Cutting an acyclic C₁₃H₁₅ radical into fragments: lower bounds in the extended Hubbard model

The molecule is C₁₃H₁₅, with the SMILES [CH2]C(C=CC(C=C)=CC=C)=CC=C. Its 13 carbons, numbered in that order, have one π orbital each, and the 12 bonds are 1–2–…–7, 8–9–10, 11–12–13, 2–11 and 5–8. The Hamiltonian is H = −t Σ hᵢⱼ + U Σ nᵢ↑nᵢ↓ + V Σ (nᵢ − 1)(nⱼ − 1), where hᵢⱼ = Σσ (c†ᵢσ cⱼσ + h.c.) hops along a bond. Here t = 1, U = 6 and V = 1 on the bonds, so energies are in units of t.

We bound E₀, the lowest energy of this finite lattice model with 13 π electrons, using interacting pieces of at most five atoms.

Bounds are rounded outwards (lower ones down, upper ones up, after a tiny safety margin that can shift even round values). Gaps and percentages come from the printed numbers.

From above, the best determinant found gives −4.561 and a matrix-product state of bond dimension 200 gives E₀ ≤ −5.828, with a hopping energy of −10.3. For a lower bound, put xᵢ = nᵢ − 1 and qᵢ = xᵢ²/2. Since Σxᵢ = 0, the on-site terms equal 6Σqᵢ. If H is cut into pieces, E₀ is at least the sum of their lowest eigenvalues, each taken over all electron numbers N and spins S (Anderson's bound).

Start with the bonds. Each term is shared equally among those of the 12 pieces that contain it. Like pieces share a row.

piece | how many | N, S | energy ≥
−h₁₂ + 6q₁ + 2q₂ + x₁x₂ | 1 | 2, 0 | −1.00001
−h₂₃ + 2q₂ + 3q₃ + x₂x₃ | 5 | 2, 0 | −1.38601
−h₃₄ + 3(q₃ + q₄) + x₃x₄ | 3 | 2, 0 | −1.23607
−h₆₇ + 3q₆ + 6q₇ + x₆x₇ | 3 | 2, 0 | −0.90754

So E₀ ≥ −1.00001 − 5×1.38601 − 3×1.23607 − 3×0.90754 = −14.36089. The pieces' ground states disagree: ⟨q₆⟩ is 0.085 in {6, 7} but 0.162 in {5, 6} (the trial state has 0.073). Moving a little of a term to the piece where it contributes the higher energy raises the sum.

The next table tunes the shares, then adds a free-electron piece that spans the whole graph (its minimum is −Σ|one-electron levels|), and then lets overlapping pieces trade terms Sᵢ·Sⱼ, xᵢxⱼ and longer hops that cancel in the sum. A piece that lies inside a larger one is dropped.

pieces | how many | atoms in each | equal | tuned | free piece | trades | gap/hopping energy | seconds
bonds | 12 | 2 | −14.361 | −14.037 | −11.561 | −11.561 | 56% | 0.6
stars (an atom and its neighbours) | 9 | 3–4 | −8.287 | −6.660 | −6.660 | −6.590 | 7.4% | 0.9
connected triples | 13 | 3 | −8.928 | −7.391 | −7.391 | −7.329 | 15% | 1.5
connected sets of four | 15 | 4 | −8.879 | −6.432 | −6.432 | −6.295 | 4.5% | 4.3
bonds with all their neighbours | 8 | 4–5 | −8.131 | −6.277 | −6.277 | −6.189 | 3.5% | 4.7

For the bonds with all their neighbours, the three steps remove 81%, 0% and 4% of the equal shares' gap.

Here is a whole certificate on the bonds with all their neighbours, with the shares from the column “tuned” rounded. A piece's slack is its mean in the trial state less its bound.

piece | copies | N, S | energy ≥ | slack
−0.84h₁₂ − 0.9h₂₃ − 0.63h₂,₁₁ − 0.39h₃₄ + 5.1q₁ + 5.45q₂ + 5.09q₃ + 0.14q₄ + 0.39q₁₁ + x₁x₂ + 1.01x₂x₃ − 0.13x₂x₁₁ + 0.6x₃x₄ | 1 | 5, 1/2 | −1.371 | 0.115
−0.16h₁₂ − 0.1h₂₃ − 0.15h₂,₁₁ − 0.01h₁₁,₁₂ + 0.9q₁ + 0.68q₂ − 0.01q₃ + 0.92q₁₁ + 0.08q₁₂ − 0.15x₂x₃ + 0.08x₂x₁₁ + 0.38x₁₁x₁₂ | 1 | 4, 0 or 6, 0 | −0.202 | 0.018
−0.08h₃₄ − 0.06h₄₅ + 0.02q₂ + 0.35q₃ + 0.48q₄ + 0.01q₅ + 0.14x₂x₃ + 0.05x₃x₄ − 0.07x₄x₅ | 1 | 4, 0 or 4, 1 | −0.079 | 0.012
−0.22h₂,₁₁ − 0.99h₁₁,₁₂ − h₁₂,₁₃ − 0.15q₂ + 4.69q₁₁ + 5.92q₁₂ + 6q₁₃ + 1.05x₂x₁₁ + 0.62x₁₁x₁₂ + x₁₂x₁₃ | 1 | 3, 1/2 or 5, 1/2 | −1.183 | 0.060
−0.53h₃₄ − 0.76h₄₅ − 0.19h₅₆ − 0.33h₅₈ + 0.57(q₃ + q₈) + 5.38q₄ + 3.67q₅ + 0.03q₆ + 0.35x₃x₄ + 0.66x₄x₅ + 0.61x₅x₆ + 0.46x₅x₈ | 1 | 5, 1/2 | −0.937 | 0.140
−0.18h₄₅ − 0.81h₅₆ − 0.23h₅₈ − h₆₇ + 2.68q₅ + 5.97q₆ + 6q₇ + 0.37q₈ + 0.41x₄x₅ + 0.39x₅x₆ + 0.44x₅x₈ + x₆x₇ | 1 | 4, 0 or 6, 0 | −1.174 | 0.054
0.01(q₅ + q₈) | 1 | 2, 0 or 2, 1 | −0.001 | 0.003
−0.44h₅₈ − (h₈₉ + h₉,₁₀) − 0.37q₅ + 5.05q₈ + 6(q₉ + q₁₀) + 0.1x₅x₈ + x₈x₉ + x₉x₁₀ | 1 | 3, 1/2 or 5, 1/2 | −1.343 | 0.060

So E₀ ≥ −1.371 − 0.202 − 0.079 − 1.183 − 0.937 − 1.174 − 0.001 − 1.343 = −6.290. The slacks add up to 0.462, which is this certificate's gap, and 30% of that lies in the piece on {3, 4, 5, 6, 8}. The best entry in the table of all the cuts gives −6.189 ≤ E₀ ≤ −5.828.